The order of the low levels of Li₂H⁵⁺ (line, R = 1 bohr)

Two electrons move in the continuum around fixed nuclei: Li(1), H and Li(2) lie on a line in that order, with spacing R, where R = 1. In atomic units Ĥ = h₁ + h₂ + 1/r₁₂, with h = −∇²/2 − 3/r_Li(1) − 1/r_H − 3/r_Li(2). Energies omit the nuclear repulsion, 2·3/1 + 9/2 = 10.5. The point group is D∞h, of whose rotations about the z axis only multiples of 45° are used to sort the states. Levels are numbered 1¹Σg⁺, 2¹Σg⁺, … in each sector. How much of their order can be proved?

Bounds are rounded outwards (lower ones down, upper ones up). Gaps come from the printed numbers.

The states of h below −1.12 are counted by the eigenvalues above 1 of its Birman–Schwinger kernel. Expanding that in 1950 Sturmians, with a bound on the rest, shows that eigenvalue number 32 is at most 0.966, so there are only 31: 6×σg + 5×σu + 4×πu + 2×πg + 2×δg + δu + φu. Gaussian orbitals |i⟩ approximate those, and σg + πg + πu + 2×σu more allow for correlation. Bounds on their residuals prove h ≥ Σ eᵢ|i⟩⟨i| − 1.12(1 − P), where P projects on all 38. These are the main ones used below, with their radius about the centre of charge, their mean inverse distance from each kind of centre (which shows where they sit) and their e:

orbital | √⟨r²⟩ | ⟨1/r_Li(1)⟩ | ⟨1/r_H⟩ | e
1σg | 1.03 | 1.65 | 1.23 | −7.253
1σu | 1.11 | 1.81 | 1.01 | −6.914
2σg | 1.05 | 1.14 | 1.61 | −4.212
1πu | 1.39 | 0.75 | 0.90 | −3.514
3σg | 2.0 | 0.64 | 0.67 | −2.862
1πg | 1.7 | 0.72 | 0.68 | −2.697
2σu | 2.2 | 0.65 | 0.55 | −2.573

Without repulsion a configuration has its bare energy, the sum of its e. A state with an electron outside P is only known to lie above −7.253 − 1.12 = −8.373, a ceiling on every bound from these orbitals. Bazley's projection restores part of the repulsion: by Cauchy–Schwarz, 1/r₁₂ is at least the operator that is (Q r₁₂ Q)⁻¹ on a set Q of configurations and 0 elsewhere, so that replacement lowers every level. Here Q holds all 1444 products, and the true Ĥ in the same space gives upper bounds (31 s). Each gap is relative to the level's distance below the one-electron ion at −7.251.

level | leading configuration (uncertified) | its bare energy | lower | upper | gap
1¹Σg⁺ | (1σg)² 75% | −7.253 − 7.253 = −14.506 | −13.712 | −13.695 | 0.26%
1³Σu⁺ | 1σg 1σu over 99% | −7.253 − 6.914 = −14.167 | −13.614 | −13.606 | 0.13%
1¹Σu⁺ | 1σg 1σu 96% | −7.253 − 6.914 = −14.167 | −12.636 | −12.480 | 3.0%
2¹Σg⁺ | (1σu)² 72% | −6.914 − 6.914 = −13.828 | −12.522 | −12.371 | 2.9%
1³Σg⁺ | 1σg 2σg 99% | −7.253 − 4.212 = −11.465 | −10.684 | −10.650 | 1.0%
3¹Σg⁺ | 1σg 2σg 93% | −7.253 − 4.212 = −11.465 | −10.451 | −10.307 | 4.7%
2³Σu⁺ | 1σu 2σg 98% | −6.914 − 4.212 = −11.126 | −10.365 | −10.333 | 1.0%
2¹Σu⁺ | 1σu 2σg 93% | −6.914 − 4.212 = −11.126 | −10.165 | −10.044 | 4.3%
1³Πu | 1σg 1πu 97% | −7.253 − 3.514 = −10.767 | −10.117 | −10.102 | 0.53%
1¹Πu | 1σg 1πu 95% | −7.253 − 3.514 = −10.767 | −10.054 | −10.023 | 1.1%
1¹Πg | 1σu 1πu 84% | −6.914 − 3.514 = −10.428 | −9.799 | −9.784 | 0.59%
1³Πg | 1σu 1πu 91% | −6.914 − 3.514 = −10.428 | −9.797 | −9.784 | 0.51%
2³Σg⁺ | 1σg 3σg 95% | −7.253 − 2.862 = −10.115 | −9.604 | −9.593 | 0.47%
4¹Σg⁺ | 1σg 3σg 91% | −7.253 − 2.862 = −10.115 | −9.572 | −9.550 | 0.96%
3¹Σu⁺ | 1σg 2σu 58% | −7.253 − 2.573 = −9.826 | −9.408 | −9.398 | 0.47%
3³Σu⁺ | 1σg 2σu 64% | −7.253 − 2.573 = −9.826 | −9.403 | −9.393 | 0.47%
2³Πg | 1σg 1πg 89% | −7.253 − 2.697 = −9.950 | −9.317 | −9.286 | 1.5%
2¹Πg | 1σg 1πg 80% | −7.253 − 2.697 = −9.950 | −9.253 | −9.191 | 3.2%
4³Σu⁺ | 1σu 3σg 64% | −6.914 − 2.862 = −9.776 | −9.161 | −9.143 | 0.95%
4¹Σu⁺ | 1σu 3σg 56% | −6.914 − 2.862 = −9.776 | −9.092 | −9.045 | 2.6%
2³Πu | 1σu 1πg 93% | −6.914 − 2.697 = −9.611 | −9.014 | −8.986 | 1.6%

The same calculation puts every other level at −8.979 or above, so exactly 8·1 + 3·2 + 6·3 + 4·6 = 56 states lie lower, counting each level's spin and spatial degeneracy. The proved order is 1¹Σg⁺ < 1³Σu⁺ < {1¹Σu⁺, 2¹Σg⁺} < 1³Σg⁺ < {3¹Σg⁺, 2³Σu⁺} < {2¹Σu⁺, 1³Πu, 1¹Πu} < {1¹Πg, 1³Πg} < 2³Σg⁺ < 4¹Σg⁺ < {3¹Σu⁺, 3³Σu⁺} < 2³Πg < 2¹Πg < 4³Σu⁺ < 4¹Σu⁺ < 2³Πu, with chains of overlapping enclosures in braces. Within braces, 1³Πu lies below 1¹Πu. Repulsion puts 3³Σu⁺ below 2¹Πg, although 1σg 2σu starts 0.124 above 1σg 1πg.

Separate Temple–Lehmann bounds with correlated Gaussians narrow 1¹Σg⁺ to [−13.6969635, −13.6969495], 1³Σu⁺ to [−13.6064187, −13.6064006] and 1¹Σu⁺ to [−12.4942156, −12.4942031].

Where one configuration makes up at least half of both a triplet and a singlet of the same symmetry, the best of these enclosures test Hund's rule. The means are those of the pure configuration in each spin:

configuration | levels | ⟨r₁₂⟩ | ⟨1/r₁₂⟩ | singlet − triplet | lower level
1σg 1σu | 1³Σu⁺, 1¹Σu⁺ | 1.91, 0.748 | 0.565, 1.83 | [1.1121850, 1.1122156] | triplet
1σg 2σg | 1³Σg⁺, 3¹Σg⁺ | 1.38, 1.27 | 0.835, 1.19 | [0.199, 0.377] | triplet
1σu 2σg | 2³Σu⁺, 2¹Σu⁺ | 1.52, 1.25 | 0.809, 1.13 | [0.168, 0.321] | triplet
1σg 1πu | 1³Πu, 1¹Πu | 1.67, 1.55 | 0.701, 0.825 | [0.048, 0.094] | triplet
1σu 1πu | 1³Πg, 1¹Πg | 1.67, 1.65 | 0.703, 0.769 | [−0.015, 0.013] | undecided
1σg 3σg | 2³Σg⁺, 4¹Σg⁺ | 2.09, 2.06 | 0.560, 0.640 | [0.021, 0.054] | triplet
1σg 2σu | 3³Σu⁺, 3¹Σu⁺ | 2.28, 2.26 | 0.544, 0.621 | [−0.015, 0.005] | undecided
1σg 1πg | 2³Πg, 2¹Πg | 1.88, 1.85 | 0.653, 0.735 | [0.033, 0.126] | triplet
1σu 3σg | 4³Σu⁺, 4¹Σu⁺ | 2.12, 2.10 | 0.563, 0.623 | [0.051, 0.116] | triplet